Electrons at fillings 1/9, 2/7 and 3/7 of the lowest Landau level, in a square quantum well

Spin-polarized electrons on the infinite plane are confined to the lowest Landau level, with ν particles per flux quantum. Lengths are in magnetic lengths ℓ, and energies in e²/ℓ. The heights z and z′ are averaged over the lowest subband of a well of width 4, with density ∝ sin²(πz/4). The pair potential is v(r) = ⟨1/√(r² + (z − z′)²)⟩, with transform v̂(k) = (2π/k)⟨exp(−k|z − z′|)⟩. We bound ε, the least interaction energy per particle less the uniform mean field, in this projected model.

Bounds are rounded outwards: lower ones and their terms down, and upper ones (the trial states' energies) up. Gaps and percentages come from the printed numbers.

The guiding centres Rⱼ have a structure factor s = ⟨|Σⱼ exp(ik·Rⱼ)|²⟩/N ≥ 0, averaged over angles and without the mean density's peak. Write x = k² and [f] = ∫s f exp(−x/2) dx. A particle has on average aₘ = 2ν − 2(−1)ᵐ + [Lₘ] ≥ 0 partners of relative angular momentum m, with Laguerre's Lₘ(x). The statistics make aₘ = 0 for even m. With U = v̂/(4π), ε = ε₀ + [U]/2, where ε₀ = −½∫U exp(−x/2) dx = −0.39275, rounded down. Since s ≥ 0, any W ≤ U has [W] ≤ [U]. A certificate is a W whose moment the constraints bound from below. Interval arithmetic proves each inequality for all x > 0.

Those are the pair constraints. For three-fermion operators O, ⟨O†O + OO†⟩ ≥ 0 gives matrix conditions on the same unknowns. T2 is for a pair with odd m and a hole with angular momentum j about it, up to some m + j. Its diagonal is aₘ/4 + [ψ] ≥ 1, where ψ = 2(i!/(i + l)!) xˡ Lᵢ⁽ˡ⁾(x)² exp(−x/2), i = min(m, j) and l = |m − j|. T1 is for three particles, up to some total angular momentum, and starts with 3a₁ + a₃ ≥ 16 − 16/(3ν).

ν = 1/9.
W = 0.306L₀ + 0.118L₁ + 0.053L₂ + 0.026L₃ + 0.011L₄ + 0.004L₅ = 0.518 − 0.366x + 0.237x²/2 − 0.11x³/6 + 0.031x⁴/24 − 0.004x⁵/120 ≤ U

x | 0.5 | 1.1 | 2 | 4.9 | 7 | 12.9
U | 0.4271 | 0.2368 | 0.1463 | 0.0673 | 0.0487 | 0.0275
W | 0.3624 | 0.2362 | 0.1329 | 0.0633 | 0.0152 | 0.0217

So [W] = 0.444 − 1.036ν + 0.118a₁ + 0.026a₃ + 0.004a₅, and ε ≥ −0.39275 + 0.16444 = −0.22831.

ν = 2/7.
W = 0.2368L₀ + 0.0672L₁ + 0.0221L₂ + 0.0069L₃ + 0.0017L₄ + 0.0003L₅ = 0.335 − 0.1404x + 0.056x²/2 − 0.0167x³/6 + 0.0032x⁴/24 − 0.0003x⁵/120 ≤ U

x | 0.5 | 1 | 2.2 | 4 | 7.8 | 10 | 15 | 20.1
U | 0.4271 | 0.2550 | 0.1351 | 0.0807 | 0.0441 | 0.0349 | 0.0238 | 0.0180
W | 0.2715 | 0.2199 | 0.1350 | 0.0748 | 0.0439 | 0.0310 | −0.0132 | −0.2159

So [W] = 0.3724 − 0.67ν + 0.0672a₁ + 0.0069a₃ + 0.0003a₅, and ε ≥ −0.39275 + 0.09048 = −0.30227.

ν = 3/7.
W = 0.2066L₀ + 0.0501L₁ + 0.0136L₂ + 0.0041L₃ = 0.2744 − 0.0896x + 0.0259x²/2 − 0.0041x³/6 ≤ U

x | 0.5 | 1 | 2 | 2.9 | 4 | 6.4 | 10 | 15
U | 0.4271 | 0.2550 | 0.1463 | 0.1068 | 0.0807 | 0.0529 | 0.0349 | 0.0238
W | 0.2328 | 0.1971 | 0.1415 | 0.1068 | 0.0795 | 0.0523 | −0.0099 | −0.4621

So [W] ≥ 0.11137 + 0.0378a₁ + 0.0041(3a₁ + a₃ − 32/9), and ε ≥ −0.39275 + 0.05568 = −0.33707.

Upper bounds come from Hartree–Fock states. Uniform occupation gives νε₀, and each density wave adds its direct energy less its exchange.

State | ν = 1/9 | ν = 2/7 | ν = 3/7
uniform occupation | −0.0436 | −0.1122 | −0.1683
stripes | −0.1780 (period 6.6) | −0.2525 (period 4.6) | −0.2878 (period 4.3)
triangular Wigner crystal | −0.2096 | −0.2789 | −0.3017
triangular crystal of 2-particle bubbles | −0.1169 | −0.2434 | −0.2906

Optimized lower bounds follow, first from the pair constraints up to a given m, and last with one group of them left out.

Constraints | ν = 1/9 | ν = 2/7 | ν = 3/7 | Time
s ≥ 0 alone | −0.3928 | −0.3928 | −0.3928 | –
m ≤ 1 | −0.2750 | −0.3142 | −0.3409 | 0.04 s
m ≤ 3 | −0.2411 | −0.3029 | −0.3396 | 0.05 s
m ≤ 5 | −0.2270 | −0.3021 | −0.3383 | 0.06 s
m ≤ 7 | −0.2204 | −0.3018 | −0.3382 | 0.07 s
m ≤ 11 | −0.2159 | −0.3016 | −0.3379 | 0.09 s
m ≤ 15 | −0.2153 | −0.3014 | −0.3379 | 0.1 s
m ≤ 19 | −0.2153 | −0.3014 | −0.3378 | 0.2 s
pairs and T1 to 15 | −0.2153 | −0.3014 | −0.3359 | 0.2 s
pairs and T2 to 4 | −0.2153 | −0.3014 | −0.3377 | 0.2 s
pairs and T2 to 10 | −0.2153 | −0.2981 | −0.3283 | 0.4 s
pairs and T1 to 15 and T2 to 16 | −0.2153 | −0.2961 | −0.3273 | 1.7 s
m ≤ 19 without the statistics' zeros | −0.2153 | −0.3019 | −0.3390 | –
m ≤ 19 without aₘ ≥ 0 | −0.3166 | −0.3316 | −0.3438 | –

With gaps relative to the best trial state's gain over uniform occupation:
At ν = 1/9, −0.2153 ≤ ε ≤ −0.2096 (3.4%); T1 and T2 add nothing visible to the pair constraints.
At ν = 2/7, −0.2961 ≤ ε ≤ −0.2789 (10%); T1 and T2 close 24% of the gap that pairs leave.
At ν = 3/7, −0.3273 ≤ ε ≤ −0.3017 (19%); T1 and T2 close 29% of the gap that pairs leave.

The first amplitudes at the relaxations' optima are uncertified, and 0 means under 0.0005.

m | 1 | 3 | 5 | 7
pseudopotential Vₘ | 0.397 | 0.265 | 0.213 | 0.182
ν = 1/9: aₘ with pair constraints | 0 | 0 | 0 | 0
with T1 and T2 | 0 | 0 | 0 | 0
in the best trial state | 0 | 0.0007 | 0.01 | 0.06
ν = 2/7: aₘ with pair constraints | 0 | 0 | 2.73 | 3.58
with T1 and T2 | 0 | 0.60 | 2.39 | 1.15
in the best trial state | 0.13 | 0.90 | 1.81 | 1.74
ν = 3/7: aₘ with pair constraints | 0 | 2.89 | 3.65 | 0
with T1 and T2 | 0.25 | 3.03 | 1.86 | 0.92
in the best trial state | 0.74 | 2.22 | 2.08 | 1.27